Linear HHeH³⁺ along a magnetic field of 2.4e10 T

Nuclei of charges 1, 2 and 1 are fixed on the z axis at −0.03, 0 and 0.03, at distances r₁, r₂ and r₃ from the electron. In atomic units the nonrelativistic electron has H = ½(p + A)² − 50000 − 1/r₁ − 2/r₂ − 1/r₃, with A = 50000(−y, x, 0), so B = 100000, and the lowest Landau level is at 0. In the 3D continuum, enclose E, the lowest level with L_z = 0.

Bounds, including those on constants and percentages, are rounded outwards (lower ones down, upper ones up), as are the least and greatest depths. Gaps and percentages come from the printed numbers.

A share 0.018 of p²/2 holds the united charge's level n = 1 at −8/0.018, and lowers the Landau level by 50000(1 − √0.982) ≈ 452, so E ≥ −897.

The Landau level n costs 100000n. Let Vₙ(z) be the attraction's element between levels 0 and n. A unit charge at the origin has V₀ = √50000·g, with ζ = √50000·|z| and g = √π exp(ζ²) erfc ζ. That peaks at √(50000π) ≤ 397, where (Vₙ/V₀)² = 1/4, 9/64 and 25/256 for n = 1, 2, 3, and falls as 1/|z| − 0.00001/|z|³. On n ≥ 1, a computed matrix norm gives 1/r ≤ 1.61n√B, so the attraction uses at most 4·1.61/√100000 ≤ 0.021 of those levels' cost. Completing the square on them puts E between the lowest levels of the 1D wells V₀ (of all the nuclei) and
  W = V₀ + Y/0.979,  Y = Σ Vₙχₙ over all n ≥ 1.
Freezing z gives χₙ = Vₙ/(100000n), and Schur's test allows the smoothed χₙ = (100000n + ½p_z²)⁻¹Vₙ. The table's Y is summed from unrounded Vₙ.
z | axial attraction | V₀ | V₁ | V₂ | frozen Y | smoothed Y
0 | ∞ | 859 | 397 | 300 | 2.8 | 1.4
0.015 | 222 | 214 | 7.19 | 0.70 | 5.2e-4 | 7.0e-4
0.03 | ∞ | 479 | 199 | 150 | 0.69 | 0.35
0.031 | 1080 | 393 | 123 | 78 | 0.20 | 0.16
0.032 | 579 | 333 | 79.2 | 42 | 0.076 | 0.077
0.034 | 324 | 256 | 36.6 | 14 | 0.015 | 0.020
0.038 | 192 | 178 | 10.9 | 2.3 | 0.0012 | 0.0019
0.05 | 103 | 101 | 1.27 | 0.070 | 1.6e-5 | 1.9e-5
0.11 | 37.8 | 37.8 | 0.0379 | 1.3e-4 | 1.4e-8 | 1.4e-8

A well of given area binds most as a delta function. With V₀ ≤ min(397, 1/distance) per unit charge, V₀'s part above 150 has area at most 8 ln(1588/150), and the frozen term adds 0.02, making 18.9 at most. So E ≥ −150 − 18.9²/2 ≥ −329.

The nodes of u″ = −q²u, q² = 2(depth + ε), count the levels below ε. Take ε = −223 with the frozen W's greatest depth in each step, and ε = −122 with V₀'s least. Start from u′(0) = 0, by symmetry, and carry q and u′/u unrounded.
z | greatest | q | final u′/u | least | q | final u′/u
0 to 0.002 | 862 | 35.7 | −2.56 | 576 | 30.1 | −1.82
0.002 to 0.004 | 578 | 26.6 | −4.00 | 429 | 24.8 | −3.06
0.004 to 0.007 | 431 | 20.4 | −5.32 | 316 | 19.7 | −4.26
0.007 to 0.013 | 317 | 13.7 | −6.66 | 226 | 14.4 | −5.66
0.013 to 0.024 | 240 | 5.83 | −7.59 | 207 | 13.0 | −8.05
0.024 to 0.029 | 399 | 18.8 | −9.73 | 238 | 15.2 | −9.60
0.029 to 0.031 | 480 | 22.7 | −11.0 | 393 | 23.3 | −10.9
0.031 to 0.036 | 394 | 18.5 | −13.4 | 208 | 13.1 | −12.4
0.036 to 0.04 | 209 | 5.29i | −14.1 | 155 | 8.12 | −13.4
0.04 to 0.07 | 157 | 11.5i | −17.3 | 63.3 | 10.8i | −16.2
Beyond 0.07 the depths 63.5 and 0 add a node if u′/u < −17.9 and −15.6. With 0 and 1 nodes in z > 0, −223 ≤ E ≤ −122.

With fine steps, and χ₁ to χ_N smoothed and used in the trial f(z)(|0⟩ + Σχₙ|n⟩):
N | lower | upper | gap/binding | seconds
0 | −165.253 | −165.173 | 0.048% | 0.7
1 | −165.242 | −165.209 | 0.020% | 0.7
3 | −165.239 | −165.219 | 0.012% | 0.8
10 | −165.238 | −165.222 | 0.0097% | 0.7
40 | −165.238 | −165.223 | 0.0091% | 0.8
Relative gaps use the electron's binding energy at the best upper bound, 165.223, or about 4500 eV. The adiabatic approximation, which keeps V₀ alone, has its level between −165.186 and −165.173. So the fine steps account for a gap of at most 0.0079%, and that approximation misses between 0.022% and 0.040% of the binding. The binding energy is overstated 5.4 times by the shared kinetic energy and 1.99 times by the delta-well inequality.

The adiabatic state has ⟨V₀⟩ ≈ 225 and √⟨z²⟩ ≈ 0.0494 (uncertified), and rms distance from the axis √(2/100000) ≈ 0.00447.

At spacing R the nuclei repel with (9/2)/R:
R | E from | to | total from | to
0.0075 | −196.04 | −196.01 | 403.96 | 403.99
0.015 | −186.10 | −186.07 | 113.90 | 113.93
0.0225 | −175.39 | −175.36 | 24.61 | 24.64
0.03 | −165.24 | −165.22 | −15.24 | −15.22
0.045 | −147.84 | −147.82 | −47.84 | −47.82
0.06 | −134.09 | −134.07 | −59.09 | −59.07
0.12 | −101.89 | −101.87 | −64.39 | −64.37
These points don't bracket a minimum. A lone He⁺ with L_z = 0 has its lowest level between −70.40 and −70.38, below every total here.